Sum-rule bounds on the Van Vleck susceptibility of sulfine

Sulfine, H₂CSO, has a symmetric H₂C–S unit in the yz plane, with z pointing from C to S, and O turned about z by τ from the +y side. It has C–H = 1.09 Å, C–S = 1.62 Å, S–O = 1.50 Å, ∠HCS = 119°, ∠CSO = 114° and τ = 0°. Ĥ is the Coulomb Hamiltonian of 8 electrons (24 more are frozen) in 8 orbitals: 2a″² 12a′² 13a′² 3a″² of Hartree–Fock (RHF) in aug-cc-pVDZ, and the 4 virtual combinations spanning their coupled response to a magnetic field along x. Its rounded integrals define a finite-basis problem, not the continuum one. Energies are in Eh, with totals counted from E(RHF) = −511.355 Eh. The Fock levels are 2a″ −0.568 (47% on O), 12a′ −0.545 (51% on O), 13a′ −0.432 (60% on O), 3a″ −0.381 (44% on C), v₁ 0.206, v₂ 0.280, v₃ 0.551 and v₄ 1.202. Percentages are uncertified weights of orbitals on sets of like atoms and, below, of vectors in excitations i → a of the RHF determinant (only the largest are listed).

ψ is the lowest of 900 ¹A′ states (in Cs). An excited state n, at ω above it, has strength s = |⟨n|L_x|ψ⟩|², with the electrons' angular momentum taken about the centre of nuclear charge. Bound ξ_xx = ½Σs/ω in atomic units, from the sums m_k = Σsωᵏ, which are expectation values in ψ, and a sharp floor under ω. Bounds are rounded outwards. Widths are taken from the printed bounds; other table entries, intermediate steps and diagnostics use unrounded values.

L_x takes ψ into 899 excited ¹A′ states, as 20% 12a′ → v₃, 20% 13a′ → v₃ and 15% 2a″ → v₄. The lowest (88% 3a″ → v₁) has ω ≥ Δ = 0.361. Both ψ and Δ come from an untimed diagonalization, and are then verified. The sums are m₀ = 20.3821, m₁ = 16.5996, m₂ = 16.0673 and m₃ = 17.9105. Putting every ω at Δ gives Unsöld's ξ_xx ≤ ½m₀/Δ = 10.191/0.361 ≈ 28.3. The mean is a₁ = m₁/m₀ = 0.81442, so by convexity ξ_xx ≥ 10.191/0.81442 ≈ 12.5. With the variance b₁² = m₂/m₀ − a₁² ≈ 0.12503, the worst case is a 2×2 matrix with elements a₁, b₁ and a* that has one level at Δ. That needs a* = 0.361 + 0.12503/(0.81442 − 0.361) ≈ 0.6367, so ξ_xx ≤ 10.191/(0.81442 − 0.12503/0.6367) ≈ 16.5. From m₃ the true element is a₂ ≈ 1.079, and 10.191/(0.81442 − 0.12503/1.079) ≈ 14.58 is a lower bound again. In general the sums through m_2k fix k Lanczos steps, and ξ_xx = ½m₀/(a₁ − b₁²/(a₂ − b₂²/…)). As the derivatives of 1/ω alternate in sign, this is too low when cut off after a_k (Gauss), and too high when closed by the a* that puts a pole at Δ (Radau):
k | a_k | b_k | a* | ξ_xx ≥ | ≤ | width/middle
1 | 0.8144 | 0.3536 | 0.6367 | 12.5 | 16.5 | 28%
2 | 1.079 | 0.2860 | 0.5460 | 14.58 | 14.99 | 2.8%
3 | 0.9787 | 0.5211 | 0.9884 | 14.795 | 14.888 | 0.63%
4 | 1.751 | 0.7613 | 1.121 | 14.838 | 14.863 | 0.17%
5 | 2.309 | 0.9016 | 1.045 | 14.8476 | 14.8540 | 0.043%
6 | 2.013 | 1.119 | 1.654 | 14.8500 | 14.8524 | 0.016%

The 6 steps take 5 ms. At k = 2, Gauss puts the rounded strengths 13.76 at 0.569 and 6.62 at 1.324, and Radau 3.10 at 0.361, 12.15 at 0.686 and 5.13 at 1.392. The uncertified spectrum's main lines are 3.16 at 0.439 (85% 13a′ → v₂), 3.79 at 0.556 (91% 12a′ → v₂) and 3.55 at 0.690 (79% 13a′ → v₃). Radau's pole at Δ gives 29% of its bound, but the real level only 5.5% of ξ_xx. The upper side has 35% of the unrounded slack.

For comparison, coupled Hartree–Fock with all electrons and all of aug-cc-pVDZ gives ξ_xx = 28.7 (uncertified).

Changing C–S from 1.62 Å, with new orbitals:
C–S | Δ | m₀ | a₁ | b₁ | ξ_xx at k = 1 | at k = 6
1.40 Å | 0.394 | 20.17 | 0.8111 | 0.343 | [12.4, 15.9] | [14.5081, 14.5095]
1.90 Å | 0.315 | 20.33 | 0.8385 | 0.380 | [12.1, 17.2] | [14.9944, 14.9988]
2.20 Å | 0.249 | 21.18 | 0.9245 | 0.440 | [11.4, 18.8] | [15.1536, 15.1617]

So ξ_xx rises at each step from 1.40 Å to 2.20 Å.